Free energy of the Ising model with couplings of both signs in a field on the fluorite net with two types of bond

The infinite fluorite net has sites A, B and C in each cell (x,y,z). With a bare letter meaning cell 0, the bonds of type 1 are the translates of A–B, A–B(−1,0,0), B–C and B–C(−1,0,0); those of type 2 are the translates of A–B(0,−1,0), A–B(0,0,−1), B–C(0,−1,0) and B–C(0,0,−1). Each site has a spin + or −, and δᵢⱼ is 1 for equal spins and 0 otherwise, while uᵢ is 1 for + and 0 for −. The Boltzmann weight has a factor (3/2)^δᵢⱼ for each bond of type 1, (3/4)^δᵢⱼ for each bond of type 2 and (4/3)^uᵢ for each site. Up to a shift of the energy's zero, that is H = −ΣJσᵢσⱼ − hΣσᵢ with βJ₁ = 0.203, βJ₂ = −0.144 and βh = 0.144. Z sums these weights on a box of N sites with free boundaries. Bound p = lim (ln Z)/N, which is −βf per site.

Bounds are rounded outwards (lower ones down, upper ones up), and the gaps between them come from the printed numbers.

Give the states +, − independent probabilities (4/7, 3/7) on A and C; (3/5, 2/5) on B. By Gibbs–Bogoliubov, p is at least any state's entropy plus its mean log weight, here 0.67961 + (24/35) ln(3/2) + (24/35) ln(3/4) + (61/105) ln(4/3), so p ≥ 0.9275.

Order the sites by z, then y, then x, then letter, and write the weight as a product of one factor W per site, which depends on that site and on a few earlier ones, its shield. Summing over the last site turns its W into a number R(shield), and so on backwards, so each site multiplies Z by between min R and max R. Moving a positive factor from some sites in one W to their translates in another leaves p unchanged, and can make R more even. Each site is numbered 0, and its shield 1, 2, … is the first k of its list, but always includes those before the semicolon, with which it interacts.
A: B(−1,0,0), B(0,−1,0), B(0,0,−1); C(−1,0,0), C(0,−1,0), C(0,0,−1), B(1,−1,0), B(1,0,−1), B(0,1,−1), C(1,−1,0), C(1,0,−1), C(0,1,−1)
B: A, C(−1,0,0), C(0,−1,0), C(0,0,−1); B(1,−1,0), B(1,0,−1), B(0,1,−1), C(1,−1,0), C(1,0,−1), C(0,1,−1), C(−1,1,−1), B(1,1,−1)
C: B; C(1,−1,0), C(1,0,−1), C(0,1,−1), B(1,1,−1), B(2,−1,0), B(1,−1,0), B(2,0,−1), B(1,0,−1), B(0,1,−1), B(0,2,−1), C(−1,0,0)

With nothing moved, only the sites that interact with site 0 matter.
A: W = (3/2)^δ₀₁ · (3/4)^(−u₀ + δ₀₂ + δ₀₃), so R(+++) = R(−+−) = R(−−+) = 9/8 + 1 = 17/8, R(++−) = R(+−+) = R(−++) = 3/2 + 3/4 = 9/4, R(+−−) = 2 + 9/16 = 41/16, R(−−−) = 4/3 + 27/32 = 209/96.
B: W = (3/2)^(δ₀₁ + δ₀₂) · (3/4)^(−u₀ + δ₀₃ + δ₀₄), so R(++++) = R(−−+−) = R(−−−+) = 27/16 + 1 = 43/16, R(+++−) = R(++−+) = R(−−++) = 9/4 + 3/4 = 3, R(++−−) = 3 + 9/16 = 57/16, R(+−−−) = R(−+−−) = 2 + 27/32 = 91/32, R(−−−−) = 4/3 + 81/64 = 499/192, and otherwise R = 21/8.
C: W = (3/2)^δ₀₁ · (4/3)^u₀, so R(+) = 2 + 1 = 3, R(−) = 4/3 + 3/2 = 17/6.
Hence 17/8 × 499/192 × 17/6 ≤ e^(3p) ≤ 41/16 × 57/16 × 3, and 0.916 ≤ p ≤ 1.104.

At k = 1, move factors from 1 of A to 0 of B; 2 of A to 0 of B; 1 of B to 0 of A; 2 of B to 0 of C; 4 of B to 0 of C and 1 of C to 0 of B.
A: W = (3/2)^δ₀₁ · (3/4)^(−u₀ + δ₀₂ + δ₀₃) · (13/14)^u₁ · (11/10)^u₂ · (13/12)^u₀, so R(+++) = 2.266, R(++−) = 2.426, R(+−+) = 1.509 + 0.696 = 2.205, R(+−−) = 2.534, R(−++) = 0.894 + 1.650 = 2.544, R(−+−) = 2.429, R(−−+) = 2.208, R(−−−) = 2.288.
B: W = (3/2)^(δ₀₁ + δ₀₂) · (3/4)^(−u₀ + δ₀₃ + δ₀₄) · (14/13)^u₀ · (10/11)^u₀ · (12/13)^(u₁ + u₂) · (19/18)^u₄ · (15/14)^u₀, so R(++++) = 2.491, R(+++−) = 2.650, R(++−+) = 2.797, R(++−−) = 3.161, R(+−++) = R(−+++) = 2.611, R(+−+−) = R(−++−) = 1.4524 + 1.0385 ≈ 2.491, R(+−−+) = R(−+−+) = 2.629, R(+−−−) = R(−+−−) = 2.715, R(−−++) = 0.830 + 2.375 = 3.205, R(−−+−) = 2.736, R(−−−+) = 2.888, R(−−−−) = 2.664.
C: W = (3/2)^δ₀₁ · (4/3)^u₀ · (13/12)^u₀ · (18/19)^u₀ · (14/15)^u₁, so R(+) = 182/95 + 14/15 = 812/285, R(−) = 26/19 + 3/2 = 109/38.
Hence, rounding outwards, 2.205 × 2.490 × 812/285 ≤ e^(3p) ≤ 2.544 × 3.206 × 109/38, and 0.916 ≤ p ≤ 1.051.

Next, arbitrary moved factors are optimized for each side separately, the lower one by a local search. The upper bound is then the Markov entropy decomposition, which replaces the entropy per site by that of a site given its shield. Gaps are relative to Δ = p − 0.9155, the gain over uniformly random states, which is 0.0537 at the midpoint of the best bounds.
k | shield states | p ≥ | p ≤ | gap/Δ | time
1 | 26 | 0.935 | 1.036 | 188% | 0.2 s
2 | 28 | 0.935 | 1.020 | 158% | 0.1 s
3 | 32 | 0.937 | 1.017 | 149% | 0.1 s
4 | 48 | 0.943 | 1.005 | 115% | 0.2 s
6 | 192 | 0.956 | 0.986 | 56% | 0.2 s
8 | 768 | 0.960 | 0.979 | 35% | 0.6 s
10 | 3,072 | 0.9643 | 0.9744 | 19% | 7 s
12 | 12,288 | 0.9655 | 0.9729 | 14% | 64 s

The Bethe approximation, 0.9668, is not excluded by the bounds. At k = 6, the upper bound is 1.104 with nothing moved, 1.036 with one-site factors, 0.987 with pairs and 0.986 with triples, as with all factors.

The local distribution that attains the k = 12 upper bound has, uncertified, ⟨δᵢⱼ⟩ = 0.633 on type 1, ⟨δᵢⱼ⟩ = 0.411 on type 2 and ⟨uᵢ⟩ = 0.568, against 0.514, 0.514 and 0.581 in the product state. With the weight (4/3)^(uᵢ) changed to w^(uᵢ), w = 16/15 gives p ≤ 0.8521 and w = 5/3 gives p ≤ 1.1054. As p is convex in ln w, with slope ⟨uᵢ⟩, chords to p ≥ 0.9655 prove 0.50 ≤ ⟨uᵢ⟩ ≤ 0.63, averaged over sites.